Conditions for an energy difference from 2-RDM bounds: 8 electrons in 7 orbitals of the triplet CC=N[SiH]

The triplet C₂H₅NSi (SMILES CC=N[SiH], with its heavy atoms numbered from the left). Its heavy atoms lie in the xy plane. Bond lengths in Å: C2–N 1.29; N–Si 1.66; Si–H9 1.46. We keep 8 electrons in 7 localized ROHF/6-31G orbitals of the triplet, and freeze the other 30. Filled in the mean field: 1 = σ(Si–H9), 2 = sp(N), 3 = πz(C2–N). Half filled: 4 = p(N) + sp(Si), 5 = pz(Si). Empty: 6 = πz*(C2–N), 7 = σ*(Si–H9).

H = Σ h_pq E_pq + ½ Σ (pq|rs)(E_pq E_rs − δ_qr E_ps), where E_pq = a_p†a_q + b_p†b_q, and a and b annihilate up and down electrons. Our bounds are for this finite model, defined by these rounded integrals, with h_pq = h_qp, (pq|rs) = (qp|rs) = (rs|pq) and all others zero. Repulsion integrals under 8 were replaced by their mean field. All energies are in millihartree.
h11 = −2600, h22 = −3130, h33 = −2716, h44 = −2232, h55 = −2115, h66 = −2242, h77 = −1959, h12 = −54, h14 = 5, h17 = −111, h24 = −94, h27 = 119, h35 = −78, h36 = 474, h47 = −1, h56 = −29
(11|11) = 543, (11|22) = 241, (11|33) = 199, (11|44) = 317, (11|55) = 309, (11|66) = 190, (11|77) = 482, (22|22) = 689, (22|33) = 466, (22|44) = 277, (22|55) = 257, (22|66) = 441, (22|77) = 271, (33|33) = 481, (33|44) = 242, (33|55) = 250, (33|66) = 473, (33|77) = 225, (44|44) = 378, (44|55) = 308, (44|66) = 233, (44|77) = 324, (55|55) = 329, (55|66) = 245, (55|77) = 304, (66|66) = 504, (66|77) = 214, (77|77) = 469
(14|14) = 45, (15|15) = 33, (17|17) = 106, (23|23) = 36, (24|24) = 37, (26|26) = 32, (27|27) = 17, (35|35) = 27, (36|36) = 139, (45|45) = 33, (47|47) = 48, (56|56) = 36, (57|57) = 20
(11|14) = −57, (11|17) = −48, (11|24) = −22, (11|27) = 10, (11|35) = 37, (11|36) = −28, (11|47) = 78, (11|56) = 44, (22|12) = 10, (22|17) = 27, (22|24) = 90, (22|27) = −68, (22|35) = −8, (22|36) = −155, (22|47) = −32, (22|56) = −8, (33|17) = 22, (33|24) = 53, (33|27) = −36, (33|35) = −37, (33|36) = −74, (33|47) = −27, (33|56) = −42, (44|14) = 32, (44|17) = 19, (44|24) = −32, (44|35) = 28, (44|36) = −37, (44|47) = −14, (44|56) = 35, (55|14) = 20, (55|17) = 40, (55|24) = −21, (55|35) = 28, (55|36) = −16, (55|56) = 30, (66|17) = 20, (66|24) = 50, (66|27) = −36, (66|35) = −52, (66|36) = −30, (66|47) = −25, (66|56) = −61, (77|14) = −48, (77|17) = −56, (77|24) = −19, (77|27) = 10, (77|35) = 33, (77|36) = −36, (77|47) = 57, (77|56) = 38
(14|17) = 48, (14|24) = −11, (14|47) = −24, (15|16) = 10, (15|45) = 22, (15|57) = 21, (17|47) = −38, (17|56) = 8, (23|26) = −32, (24|27) = −20, (24|35) = −14, (24|36) = −23, (24|56) = −14, (27|36) = 21, (35|36) = −25, (35|56) = 28, (36|56) = −34, (45|46) = 10, (45|57) = 9

Let Δ be the energy of the lowest doublet with 9 electrons less that of the lowest triplet with 8, which is the energy of attaching an electron within these orbitals. The difference of two lower bounds only estimates Δ. A rigorous window takes each lower bound against the other state's upper bound, so its width is the sum of the two gaps. Which conditions narrow it? The variational 2-RDM (two-electron reduced density matrix) lower bound, or bootstrap, is a semidefinite program. Its unknowns are the one- and two-body moments (expectation values), and it minimizes ⟨H⟩ under conditions that the true state meets. The moments that it finds, the minimizer, need not be those of any state. They can be taken real, and averaged over spin rotations and the changes of orbitals' signs that leave H unchanged. For an open shell, averaging over rotations makes the program smaller but the bound weaker. We start with the sum rules ⟨N⟩ = 8, ⟨E_pq N⟩ = 8⟨E_pq⟩ and ⟨S²⟩ = 2 for the triplet, or ⟨N⟩ = 9, ⟨E_pq N⟩ = 9⟨E_pq⟩ and ⟨S²⟩ = ¾ for the doublet, and with ⟨O†O⟩ ≥ 0 for every O that removes two electrons (the P condition), adds two (Q) or moves one (G). At each step we try further conditions, going on to larger ones, up to a limit, if none gains much. We shortlist them by their results, and from that list keep for both states the cheapest that narrows the window at least half as much as the best. Where a cost differs between the states we give the larger.

For orbital 1, say, α1 = a1†a1, β1 = b1†b1, α1′ = 1 − α1, n1 = E11, m1 = 2 − n1, q1 = n1 − 1, S1 is its spin, and s1 and d1 project on single and double occupation. Numbers are computed in floating point unless they are called proved. Proved bounds are rounded outwards. Unproved energies and gains can be off by 1 in their last digit, as we round them so that they add up. Working uses the printed numbers, an expectation value given without working uses the unrounded moments, and a 0 may be a small number rounded.

The upper bounds come from trial states. Their main configurations are given as the number of electrons in each orbital, with their weights rounded down.
With 8 electrons, the lowest triplet eigenvector is at −12586.223, with 2221100 93.5%, 2201120 2.7%, 2211110 1.2%, 0221102 0.57%, 2211020 0.30%, 1221101 0.25%.
With 9 electrons, the lowest doublet eigenvector is at −12553.370, with 2222100 91.3%, 2202120 2.7%, 2212110 2.1%, 2222010 1.4%, 0222102 0.46%, 1222101 0.30%.
They put Δ at 32.853.

Step 1. P, Q and G leave gaps of 11.850 and 8.438. So the difference of the two lower bounds has an error of +3.412, and the window on Δ has width 20.288.

We look at the triplet. We show a few of the moments, rounded, in units of 10⁻⁴. We mostly pick ones that differ a lot from the trial state's, or that a test below depends on.
moment | meaning | trial state | minimizer
d6 | πz*(C2–N) doubly occupied | 319 | 437
q4 | excess electrons in orbital 4 | 67 | 234
m3n6 | holes in πz(C2–N) times electrons in πz*(C2–N) | 1366 | 1671
S3·S4 | spin correlation of πz(C2–N) and orbital 4 | 14 | 107
S4·S6 | spin correlation of orbital 4 and πz*(C2–N) | 30 | 167
E63 | an electron from πz(C2–N) to πz*(C2–N) | 215 | 195
E63² | a pair from πz(C2–N) to πz*(C2–N) | −3260 | −3571
Against the trial state, the minimizer changes the terms of H that move no electrons by +15.62. Among the others, it saves most on moving a pair from πz(C2–N) to πz*(C2–N) (−4.32), then an electron from πz(C2–N) to πz*(C2–N) (−3.81), then an electron from σ(Si–H9) to σ*(Si–H9) (−3.08).

To find the numbered tests, we scan thousands of simple inequalities at the minimizer, and pick a few that it breaks, favouring short ones with a large estimated gain.

(1) The spin of orbital 4 can couple to πz*(C2–N) only while that holds one electron, and S4·S6 is −¾ in a singlet and ¼ in a triplet. So S4·S6 ≤ ¼ s6.
⟨¼ s6 − S4·S6⟩ = ¼(94) − 167 = −143.5, which is impossible. The trial state gives 18.1.

(2) X = α3′ + α4 − α6 takes integer values, so X(X − 1) ≥ 0.
⟨½X(X − 1)⟩ = ⟨α6 + α3′α4 − α3′α6 − α4α6⟩ = 484 + 141 − 419 − 277 = −71, which is impossible. The trial state gives 43. Mixing in 71/114 ≈ 62% of the trial state would repair it, so alone it can close at most that much of the gap.

We look at the doublet.
moment | meaning | trial state | minimizer
m4 | holes in orbital 4 | 100 | 343
s5 | pz(Si) singly occupied | 9771 | 9554
m3n6 | holes in πz(C2–N) times electrons in πz*(C2–N) | 1414 | 1589
E65 | an electron from pz(Si) to πz*(C2–N) | −1240 | −1617
E65² | a pair from pz(Si) to πz*(C2–N) | −48 | −289
Against the trial state, the minimizer changes the terms of H that move no electrons by +11.78. Among the others, it saves most on moving an electron from pz(Si) to πz*(C2–N) (−5.25), then a pair from πz(C2–N) to πz*(C2–N) (−2.80), then two electrons from sp(N) and πz(C2–N) to πz*(C2–N) and σ*(Si–H9) (−2.69).

Erdahl's T1 condition is ⟨O†O + OO†⟩ ≥ 0 for any sum O of products of three annihilators. The three-body terms cancel.
(3) This tests the amplitude for moving a pair from pz(Si) to πz*(C2–N) with the T1 operators u = a3a6b6, v = a3a5b5 and w = a2b2a3, writing (u,v) for ⟨u†v + vu†⟩.
(u,u) = ⟨α3α6β6 + α3′α6′β6′⟩ = ⟨α3′ − α3′α6 − α3′β6 + α6β6⟩ = 428 − 417 − 377 + 414 = 48
(v,v) = ⟨α3α5β5 + α3′α5′β5′⟩ = ⟨α3′ − α3′α5 − α3′β5 + α5β5⟩ = 428 − 259 − 176 + 204 = 197
(w,w) = ⟨α2β2α3 + α2′β2′α3′⟩ = ⟨1 − α2′ − β2′ − α3′ + α2′β2′ + α2′α3′ + β2′α3′⟩ = 10000 − 44 − 44 − 428 + 18 + 12 + 12 = 9526
(u,v) = ⟨a6†b6†b5a5⟩ = −144
(u,w) = ⟨a6†b6†b2a2⟩ = −371
(v,w) = ⟨a5†b5†b2a2⟩ = 12
For O = 18u + 10v + w, (O,O) = 324(48) + 100(197) + 9526 + 360(−144) + 36(−371) + 20(12) = −20178, which is impossible. The trial state gives 5825.

T2 is like T1, but for products of a creator followed by two annihilators. Braces limit O to some orbitals. Three sets in braces give the orbitals for each of O's three factors. Doublet or quartet limits O to that spin.
A condition's cost is its number of Lagrange multipliers: one for an equation or inequality, and r(r + 1)/2 for each spin block with r rows, which makes 3724 for P, Q and G. Its gain is the rise in the bound when we add it and solve again.
To search for good orbitals for a type of condition, we estimate the gains of many choices for one state, solve with up to three of the most promising, and list the best for that state. Other candidates may just take the orbitals of a numbered test. In all we solve with 14 conditions, and list 10.
condition | cost | triplet's gain | doublet's gain | error | width
(1) alone | 1 | 0.319 | 0.000 | +3.093 | 19.969
(2) alone | 1 | 0.455 | 0.000 | +2.957 | 19.833
(1) for every choice of orbitals | 42 | 0.727 | 0.008 | +2.693 | 19.553
quartet T2 on {3,5,6} | 45 | 1.402 | 1.191 | +3.201 | 17.695
T1 on {3}{2,5,6}{2,5,6} | 51 | 0.166 | 0.682 | +3.928 | 19.440
T2 on {3,6}†{5,6}{3,5,6} | 157 | 1.661 | 1.685 | +3.436 | 16.942
T1 on {2,3,5,6} | 220 | 1.511 | 1.614 | +3.515 | 17.163
quartet T2 on {3,4,5,6} | 300 | 1.430 | 1.213 | +3.195 | 17.645
T1 on {5,6}{3,5,6}{2,3,4,5} | 328 | 2.763 | 1.346 | +1.995 | 16.179
T2 on {3,4,6}†{3,6}{3,5,6} | 345 | 2.215 | 1.482 | +2.679 | 16.591
We keep quartet T2 on {3,5,6}, and the gaps become 10.448 and 7.247.

Step 2. The triplet has the larger gap.
moment | meaning | trial state | minimizer
q4 | excess electrons in orbital 4 | 67 | 385
q5 | excess electrons in pz(Si) | −44 | −271
s4 | orbital 4 singly occupied | 9909 | 9580
S4·S6 | spin correlation of orbital 4 and πz*(C2–N) | 30 | 170
E71 | an electron from σ(Si–H9) to σ*(Si–H9) | 11 | 12

The negative eigenvalues of the whole T1 matrix, over spin orbitals, add up to −3219 in those units, with most weight on products of the orbitals 346 (11%), 147 (7%), 137 (7%) and 356 (7%). Those of T2 add up to −12314, led by 4†36 (3%), 6†46 (3%), 7†17 (3%) and 6†17 (3%).

(4) This tests the spins and occupations of πz(C2–N), orbital 4 and πz*(C2–N) with the T2 operators u = a4†a3a6, v = b4†a3b6 and w = b4†a3b3.
(u,u) = ⟨α3α4′α6 + α3′α4α6′⟩ = ⟨α6 + α3′α4 − α3′α6 − α4α6⟩ = −48, which is already impossible
(v,v) = ⟨α3β4′β6 + α3′β4β6′⟩ = ⟨β6 + α3′β4 − α3′β6 − β4β6⟩ = 40
(w,w) = ⟨α3β3β4′ + α3′β3′β4⟩ = ⟨1 − α3′ − β3′ − β4 + α3′β3′ + α3′β4 + β3′β4⟩ = 4658
(u,v) = ⟨a4†b6†b4a6⟩ = −114
(u,w) = ⟨a6†b4†b3a4⟩ = −193
(v,w) = ⟨b6†b3 − b6†b3α3′ − b6†b3β4⟩ = −19
For O = 14u + 9v + w, (O,O) = 196(−48) + 81(40) + 4658 + 252(−114) + 28(−193) + 18(−19) = −35984, which is impossible. The trial state gives 5950.

(5) An orbital that is empty or doubly occupied acts as a spin ½ (Anderson's pseudospin), which adding a pair flips. W = ¼[(n5 − 1)(n7 − 1) − (E57² + E75²)] is a product of the pseudospins of pz(Si) and σ*(Si–H9). It is ¼ or −¾ if neither is singly occupied, and otherwise 0. So W ≤ ¼(1 − s5).
⟨¼(1 − s5) − W⟩ = ⟨¼ + ¼ q5 − ¼ s5 − ¼ q5n7 + ½ E75²⟩ = 2500 + ¼(−271) − ¼(9691) − ¼(104) + ½(−7) = −20, which is impossible. The trial state gives 10.9.

T2′ extends T2 by letting each of its two squares add its own single annihilators, on any of the same orbitals, to O. We can ask that a few orbitals have a positive reduced density matrix, with only the electron numbers and spins that the other orbitals can complete. Its higher moments are new unknowns, shared with any other condition on those orbitals.
We solve with 24 conditions, and list 11. From a long list like this one we also drop some at random, but never the best of all for that state.
condition | cost | triplet's gain | doublet's gain | error | width
density matrix of {5,7} | 15 | 0.052 | 0.089 | +3.238 | 17.554
(5) for every choice of orbitals | 42 | 0.058 | 0.000 | +3.143 | 17.637
density matrix of {3,4,6} | 104 | 0.424 | 0.000 | +2.777 | 17.271
T1 on {1,4,7}{1,5,7}{1,5,7} | 163 | 1.143 | 0.781 | +2.839 | 15.771
quartet T2 on {1,5,7}†{1,4,5,7}{2,4,5,7} | 465 | 0.521 | 1.257 | +3.937 | 15.917
doublet T2 on {3,6}†{3,4,5,6}{3,4,5,6} | 528 | 1.282 | 1.045 | +2.964 | 15.368
T2 on {1,7}†{5,7}{1,3,4,5} | 570 | 0.963 | 1.244 | +3.482 | 15.488
T1 on {2,3,4,5,6} | 875 | 2.599 | 1.560 | +2.162 | 13.536
T1 on {1,7}{1,5,6,7}{1,2,3,4,7} | 1234 | 1.845 | 1.026 | +2.382 | 14.824
T2 on {1,2,4,5,6,7}†{5,7}{1,5,7} | 1347 | 1.208 | 1.633 | +3.626 | 14.854
T2′ on {1,5,7}†{1,4,5}{1,5,7} | 1446 | 1.648 | 1.626 | +3.179 | 14.421
We keep doublet T2 on {3,6}†{3,4,5,6}{3,4,5,6}, and the gaps become 9.166 and 6.202.

Step 3. The triplet has the larger gap.
moment | meaning | trial state | minimizer
d7 | σ*(Si–H9) doubly occupied | 74 | 126
q4 | excess electrons in orbital 4 | 67 | 229
m2n7 | holes in sp(N) times electrons in σ*(Si–H9) | 18 | 189
n6n7 | electrons in πz*(C2–N) times electrons in σ*(Si–H9) | 25 | 324
E71 | an electron from σ(Si–H9) to σ*(Si–H9) | 11 | 9

(6) X = α1′ + β2′ − β7 takes integer values, so X(X − 1) ≥ 0.
⟨½X(X − 1)⟩ = ⟨β7 + α1′β2′ − α1′β7 − β2′β7⟩ = 135 + 32 − 126 − 52 = −11, which is impossible. The trial state gives 11.1.

(7) This tests the amplitude for moving an electron from σ(Si–H9) to σ*(Si–H9) with the T2 operators u = b7†a1a7, v = b4†a4a7 and w = b5†a5a7.
(u,u) = ⟨α1α7β7′ + α1′α7′β7⟩ = ⟨α7 − α1′α7 + α1′β7 − α7β7⟩ = 135 − 123 + 126 − 126 = 12
(v,v) = ⟨α4β4′α7 + α4′β4α7′⟩ = ⟨β4 − α4β4 + α4α7 − β4α7⟩ = 5114 − 237 + 58 − 69 = 4866
(w,w) = ⟨α5β5′α7 + α5′β5α7′⟩ = ⟨β5 − α5β5 + α5α7 − β5α7⟩ = 4940 − 27 + 85 − 82 = 4916
(u,v) = ⟨−a4†b7†b4a1⟩ = −209
(u,w) = ⟨−a5†b7†b5a1⟩ = 271
(v,w) = ⟨−a4†b5†b4a5⟩ = 1598
For O = 15u + v − w, (O,O) = 225(12) + 4866 + 4916 + 30(−209) − 30(271) − 2(1598) = −5114, which is impossible. The trial state gives 6767. So alone it can close at most 5114/11881 ≈ 43% of the gap.

We solve with 13 conditions, and list 8.
condition | cost | triplet's gain | doublet's gain | error | width
(7) alone | 1 | 0.229 | 0.332 | +3.067 | 14.807
density matrix of {1,2,7} | 104 | 0.279 | 0.056 | +2.741 | 15.033
(6) for every choice of orbitals | 105 | 0.078 | 0.019 | +2.905 | 15.271
quartet T2 on {1,4,5,7} | 300 | 1.090 | 1.163 | +3.037 | 13.115
density matrix of {1,4,5,7} | 878 | 2.998 | 2.918 | +2.884 | 9.452
doublet T2 on {1,4,5,7}†{1,7}{1,5,6,7} | 1176 | 1.130 | 0.778 | +2.612 | 13.460
T1 on {1,5,7}{1,2,4,7}{1,3,5,7} | 1217 | 1.656 | 0.929 | +2.237 | 12.783
doublet T2 on {1,6,7}†{1,3,5}{1,4,7} | 1326 | 1.138 | 0.535 | +2.361 | 13.695
We keep the density matrix of {1,4,5,7}, and the gaps become 6.168 and 3.284.

Step 4. The triplet has the larger gap.
moment | meaning | trial state | minimizer
s4 | orbital 4 singly occupied | 9909 | 9766
m1n7 | holes in σ(Si–H9) times electrons in σ*(Si–H9) | 343 | 393
n6n7 | electrons in πz*(C2–N) times electrons in σ*(Si–H9) | 25 | 347
E42E53 | electrons from sp(N) to orbital 4 and from πz(C2–N) to pz(Si) | 138 | 794
E72E63 | electrons from sp(N) to σ*(Si–H9) and from πz(C2–N) to πz*(C2–N) | −504 | −999

(8) This tests the amplitude for moving two electrons from sp(N) and πz*(C2–N) to πz(C2–N) and σ*(Si–H9) with the T2 operators u = a6†a1a7, v = b5†b1a7 and w = a3†a1a2.
(u,u) = ⟨α1α6′α7 + α1′α6α7′⟩ = ⟨α7 + α1′α6 − α1′α7 − α6α7⟩ = 117 + 48 − 96 − 92 = −23, which is already impossible
(v,v) = ⟨β1β5′α7 + β1′β5α7′⟩ = ⟨α7 + β1′β5 − β1′α7 − β5α7⟩ = 117 + 65 − 101 − 59 = 22
(w,w) = ⟨α1α2α3′ + α1′α2′α3⟩ = ⟨α3′ + α1′α2′ − α1′α3′ − α2′α3′⟩ = 411 + 33 − 42 − 38 = 364
(u,v) = ⟨a6†b1†b5a1⟩ = −21
(u,w) = ⟨a3†a7†a6a2⟩ = −59
(v,w) = 0
For O = 5u + 2v + w, (O,O) = 25(−23) + 4(22) + 364 + 20(−21) + 10(−59) + 4(0) = −1133, which is impossible. The trial state gives 687. So alone it can close at most 1133/1820 ≈ 62% of the gap.

(9) X = α1′ + α6 − α7 takes integer values, so X(X − 1) ≥ 0.
⟨½X(X − 1)⟩ = ⟨α7 + α1′α6 − α1′α7 − α6α7⟩ = 117 + 48 − 96 − 92 = −23, which is impossible. The trial state gives 19.5. So alone it can close at most 23/42.5 ≈ 54% of the gap.

We solve with 34 conditions, and list 11.
condition | cost | triplet's gain | doublet's gain | error | width
(8) alone | 1 | 0.108 | 0.003 | +2.779 | 9.341
(9) alone | 1 | 0.034 | 0.000 | +2.850 | 9.418
T2 on {3,5,6}†{1}{2,7} | 99 | 0.221 | 0.025 | +2.688 | 9.206
density matrix of {1,6,7} | 104 | 0.163 | 0.021 | +2.742 | 9.268
T1 on {3,5,6}{3,5,6}{1,2,4,5,6,7} | 1081 | 1.509 | 0.300 | +1.675 | 7.643
doublet T2 on {1,4,7}†{5,6}{1,2,4,7} | 1176 | 0.189 | 0.156 | +2.851 | 9.107
quartet T2 on {2,3,4,5,6} | 1275 | 0.236 | 0.039 | +2.687 | 9.177
T1 on {2,3,4,5,6,7} | 2695 | 1.686 | 0.686 | +1.884 | 7.080
quartet T2 on {1,2,6,7}†{2,4,5,6,7}{1,3,4,5,6,7} | 3240 | 0.227 | 0.142 | +2.799 | 9.083
all of T1 | 6958 | 2.727 | 1.140 | +1.297 | 5.585
T2 on {2,3,4,5,6}†{3,4,5,6}{2,3,4,5,6} | 8535 | 1.618 | 0.657 | +1.923 | 7.177
We keep T1 on {2,3,4,5,6,7}, and the gaps become 4.482 and 2.598.

Step 5. The triplet has the larger gap.
moment | meaning | trial state | minimizer
m1n6 | holes in σ(Si–H9) times electrons in πz*(C2–N) | 21 | 259
n6n7 | electrons in πz*(C2–N) times electrons in σ*(Si–H9) | 25 | 228
S1·S3 | spin correlation of σ(Si–H9) and πz(C2–N) | 0 | 28
E61E15 | electrons from σ(Si–H9) to πz*(C2–N) and from pz(Si) to σ(Si–H9) | −6 | −52
E72E63 | electrons from sp(N) to σ*(Si–H9) and from πz(C2–N) to πz*(C2–N) | −504 | −947

(10) The spin of πz(C2–N) can couple to σ(Si–H9) only while that holds one electron. So S1·S3 ≤ ¼ s1.
⟨¼ s1 − S1·S3⟩ = ¼(56) − 28 = −14, which is impossible. The trial state gives 10.3. So alone it can close at most 14/24.3 ≈ 58% of the gap.

(11) This tests the amplitude for moving an electron from pz(Si) to πz*(C2–N) with the T2′ operators u = b1†a1b6, v = α1′a5 and w = β1′a5.
(u,u) = ⟨α1β1′β6 + α1′β1β6′⟩ = ⟨α1′ − α1′β1′ − α1′β6 + β1′β6⟩ = 126 − 98 − 74 + 56 = 10
(v,v) = ⟨α1′α5 + α1′α5′⟩ = ⟨α1′⟩ = 126
(w,w) = ⟨β1′α5 + β1′α5′⟩ = ⟨β1′⟩ = 126
(u,v) = ⟨−a1†b6†b1a5⟩ = 21
(u,w) = ⟨a1†b6†b1a5⟩ = −21
(v,w) = ⟨α1′β1′⟩ = 98
For O = 2u − v + w, (O,O) = 4(10) + 126 + 126 − 4(21) + 4(−21) − 2(98) = −72, which is impossible. The trial state gives 120.

We solve with 13 conditions, and list 8.
condition | cost | triplet's gain | doublet's gain | error | width
(10) alone | 1 | 0.010 | 0.000 | +1.874 | 7.070
(10) for every choice of orbitals | 42 | 0.043 | 0.000 | +1.841 | 7.037
T2′ on {1}†{1}{5,6} | 58 | 0.060 | 0.009 | +1.833 | 7.011
T2 on {1,2,4,7}†{1,7}{3,5,6} | 1476 | 0.312 | 0.154 | +1.726 | 6.614
doublet T2 on {1,3,5,6}†{3,5,6}{1,3,5,6} | 1830 | 0.283 | 0.118 | +1.719 | 6.679
T1 on {1,6,7}{2,4,7}{1,2,3,4,5} | 2562 | 0.638 | 0.190 | +1.436 | 6.252
T2 on {1,4,7}†{5,6,7}{1,2,4,5,6} | 3747 | 0.145 | 0.168 | +1.907 | 6.767
quartet T2 on {1,2,3,4,5,6} | 4095 | 0.274 | 0.173 | +1.783 | 6.633
We keep T2 on {1,2,4,7}†{1,7}{3,5,6}, and the gaps become 4.170 and 2.444.

Step 6. The triplet has the larger gap.
moment | meaning | trial state | minimizer
m1m3 | holes in σ(Si–H9) times holes in πz(C2–N) | 17 | 177
m1n6 | holes in σ(Si–H9) times electrons in πz*(C2–N) | 21 | 263
n6n7 | electrons in πz*(C2–N) times electrons in σ*(Si–H9) | 25 | 237
E42 | an electron from sp(N) to orbital 4 | −366 | −516
E72E63 | electrons from sp(N) to σ*(Si–H9) and from πz(C2–N) to πz*(C2–N) | −504 | −933

We solve with 9 conditions, and list 5.
condition | cost | triplet's gain | doublet's gain | error | width
density matrix of {1,2,4,7} | 878 | 0.903 | 0.525 | +1.348 | 5.186
quartet T2 on {2,3,4,5,6} | 1275 | 0.068 | 0.043 | +1.701 | 6.503
quartet T2 on {2,4,7}†{1,3,4,5,6,7}{2,3,4,5,6,7} | 2016 | 0.031 | 0.257 | +1.952 | 6.326
all of T1 | 6958 | 0.735 | 0.308 | +1.299 | 5.571
T2 on {1,2,3,4,5,6}†{4,5,6}{2,3,4,5} | 8745 | 0.287 | 0.119 | +1.558 | 6.208
We keep the density matrix of {1,2,4,7}, and the gaps become 3.267 and 1.919.

For comparison, P, Q and G would leave 4.208 and 3.879 with all of T1 at a cost of 6958, or 0.597 and 0.174 with all of T2′ at a cost of 74781.

For the member of the multiplet with Sz = S, which S₊ annihilates, instead of the average over rotations, P, Q and G alone would cost 10675 and leave an energy gap of 2.656 for the triplet and 2.947 for the doublet.

For the conditions that we kept, the Lagrange multipliers write H as a constant plus terms with nonnegative expectation values (a sum-of-squares certificate, too long to print). Rounding them and the trial states, checking in exact arithmetic and rounding the result outwards proves −12589.490 ≤ E(triplet) ≤ −12586.222 and −12555.289 ≤ E(doublet) ≤ −12553.369.
So 30.933 ≤ Δ ≤ 36.121.